Bound states of a tree with nine attractive vertices and four leads

The wires are AB, BC, DF, HI of length 1; AD, BE, DG, GH of length 2. Half-infinite leads start at D, E, F and I. A continuous ψ has the energy ∫ψ′² + Σαψ(vertex)², with α = −2 at A, B, C, D, E, F, G, H and I. Count the levels λ = −κ² below the continuum, and bound them.

Bounds on λ and κ are rounded outwards (lower ones down, upper ones up), and for the supersolution κ coth κℓ is rounded down and κ/sinh κℓ up. Percentages come from the printed bounds, and are rounded up.

For given vertex values, named after the vertices, the least energy is approached with ψ linear on the wires and nearly constant on the leads:

−A²/2 + B²/2 − C² − 3E²/2 − F² − G² − H²/2 − I² − 2AB − AD − 2BC − BE − 2DF − DG − GH − 2HI
= −(C + B)² − (3/2)(E + B/3)² + (5/3)(B − 3A/5)² − (11/10)(A + 5D/11)² − (F + D)² + (27/22)(D − 11G/27)² − (65/54)(G + 27H/65)² − (19/65)(H + 65I/19)² + (46/19)I².

With six negative squares, there are exactly six negative levels.

Cutting every wire at its midpoint lowers all levels, and forcing ψ = 0 at a vertex's neighbours raises the lowest. Either way, each attractive vertex is left at the centre of a star, whose κ solves one equation.

vertex | cut star | pinned star
A, H | κ[tanh(κ/2) + tanh(κ)] = 2, κ ≤ 1.362 | κ[coth(κ) + coth(2κ)] = 2, κ ≥ 0.742
B | κ[2 tanh(κ/2) + tanh(κ)] = 2, κ ≤ 1.107 | unbound: Σ1/ℓ = 5/2 ≥ 2
C | κ[tanh(κ/2)] = 2, κ ≤ 2.4 | κ[coth(κ)] = 2, κ ≥ 1.91
D | κ[1 + tanh(κ/2) + 2 tanh(κ)] = 2, κ ≤ 0.758 | unbound: Σ1/ℓ = 2 ≥ 2
E | κ[1 + tanh(κ)] = 2, κ ≤ 1.109 | κ[1 + coth(2κ)] = 2, κ ≥ 0.98
F, I | κ[1 + tanh(κ/2)] = 2, κ ≤ 1.279 | κ[1 + coth(κ)] = 2, κ ≥ 0.796
G | κ[2 tanh(κ)] = 2, κ ≤ 1.2 | κ[2 coth(2κ)] = 2, κ ≥ 0.957

So −5.76 ≤ λ₁ ≤ −3.64.

For given vertex values, the least energy plus κ²∫ψ² is a quadratic form. Its matrix Q has the diagonal α + κ×(leads) + Σκ coth κℓ and the off-diagonals −κ/sinh κℓ. At κ = 2.01, (κ coth κℓ, κ/sinh κℓ) is (2.083, 0.549) for ℓ = 1; (2.011, 0.073) for ℓ = 2. Rounded down and applied to (1, 3, 20, 1, 1, 1, 1, 1, 1), Q gives

A: 2.094×1 − 0.549×3 − 0.073×1 = 0.374
B: 4.177×3 − 0.549×(1 + 20) − 0.073×1 = 0.929
C: 0.083×20 − 0.549×3 = 0.013
D: 6.115×1 − 0.073×(1 + 1) − 0.549×1 = 5.42
E: 2.021×1 − 0.073×3 = 1.802
F: 2.093×1 − 0.549×1 = 1.544
G: 2.022×1 − 0.073×(1 + 1) = 1.876
H: 2.094×1 − 0.073×1 − 0.549×1 = 1.472
I: 2.093×1 − 0.549×1 = 1.544

Such a positive vector with no negative row (a supersolution) makes Q positive semidefinite, so λ₁ ≥ −4.0401. In general Q has one negative pivot for each level below −κ². Take the pivots from A to I.

At κ = 2.002 they are 2.08, 4.01, 0.00074, 6.07, 1.87, 2.03, 2.01, 2.08, 1.93, and at 2.001 the negative one is C's −0.00029, so −4.0081 ≤ λ₁ ≤ −4.0040.
At κ = 1.292 they are 0.810, 1.58, −0.869, 3.35, 0.585, 0.619, 0.599, 0.746, 0.0041, and at 1.291 the negative ones are C's −0.87 and I's −0.00037, so −1.6693 ≤ λ₂ ≤ −1.6666.
At κ = 1.054 they are 0.431, 0.154, −5.20, 2.21, 0.079, 0.062, −0.041, 2.09, 0.065, and at 1.053 the negative ones are C's −5.5, G's −0.060 and I's −0.054, so −1.1110 ≤ λ₃ ≤ −1.1088.
At κ = 1.008 they are 0.362, −0.309, 1.65, 1.66, −0.081, 0.070, −0.036, 2.47, 0.034, and at 1.007 the negative ones are B's −0.32, E's −0.086, G's −0.053 and I's −0.082, so −1.0161 ≤ λ₄ ≤ −1.0140.
At κ = 0.931 they are 0.251, −1.49, −0.220, 4.16, −0.0070, 2.87, −0.024, 3.95, 0.013, and at 0.93 the negative ones are B's −1.5, C's −0.23, E's −0.011, G's −0.027 and I's −0.010, so −0.8668 ≤ λ₅ ≤ −0.8649.
At κ = 0.897 they are 0.203, −2.34, −0.416, 2.93, −0.116, −0.036, −0.0061, 15.7, 0.103, and at 0.896 the negative ones are B's −2.4, C's −0.42, E's −0.12, F's −0.042, G's −0.021 and I's −0.011, so −0.8047 ≤ λ₆ ≤ −0.8028.

Against those upper bounds, κ² of the deepest cut stars overstates the binding energies by at most 44%, 12%, 68%, 62%, 90% and 80%, and the supersolution, with κ set just above the numerical ground state's, overstates the first by at most 0.91%.

With R the inverse of the zero-energy form's matrix, changing one α by −1/Rᵥᵥ makes that form singular, and a level passes through zero.

vertex | α | Rᵥᵥ | the count becomes
A | −2 | −35/46 | 5 for α ≥ −24/35 ≈ −0.686
B | −2 | 15/46 | 7 for α < −76/15 ≈ −5.07
C | −2 | −31/46 | 5 for α ≥ −16/31 ≈ −0.516
D | −2 | 33/46 | 7 for α < −112/33 ≈ −3.39
E | −2 | −29/46 | 5 for α ≥ −12/29 ≈ −0.414
F | −2 | −13/46 | 5 for α ≥ 20/13 ≈ 1.54
G | −2 | −27/46 | 5 for α ≥ −8/27 ≈ −0.296
H | −2 | 65/46 | 7 for α < −176/65 ≈ −2.71
I | −2 | 19/46 | 7 for α < −84/19 ≈ −4.42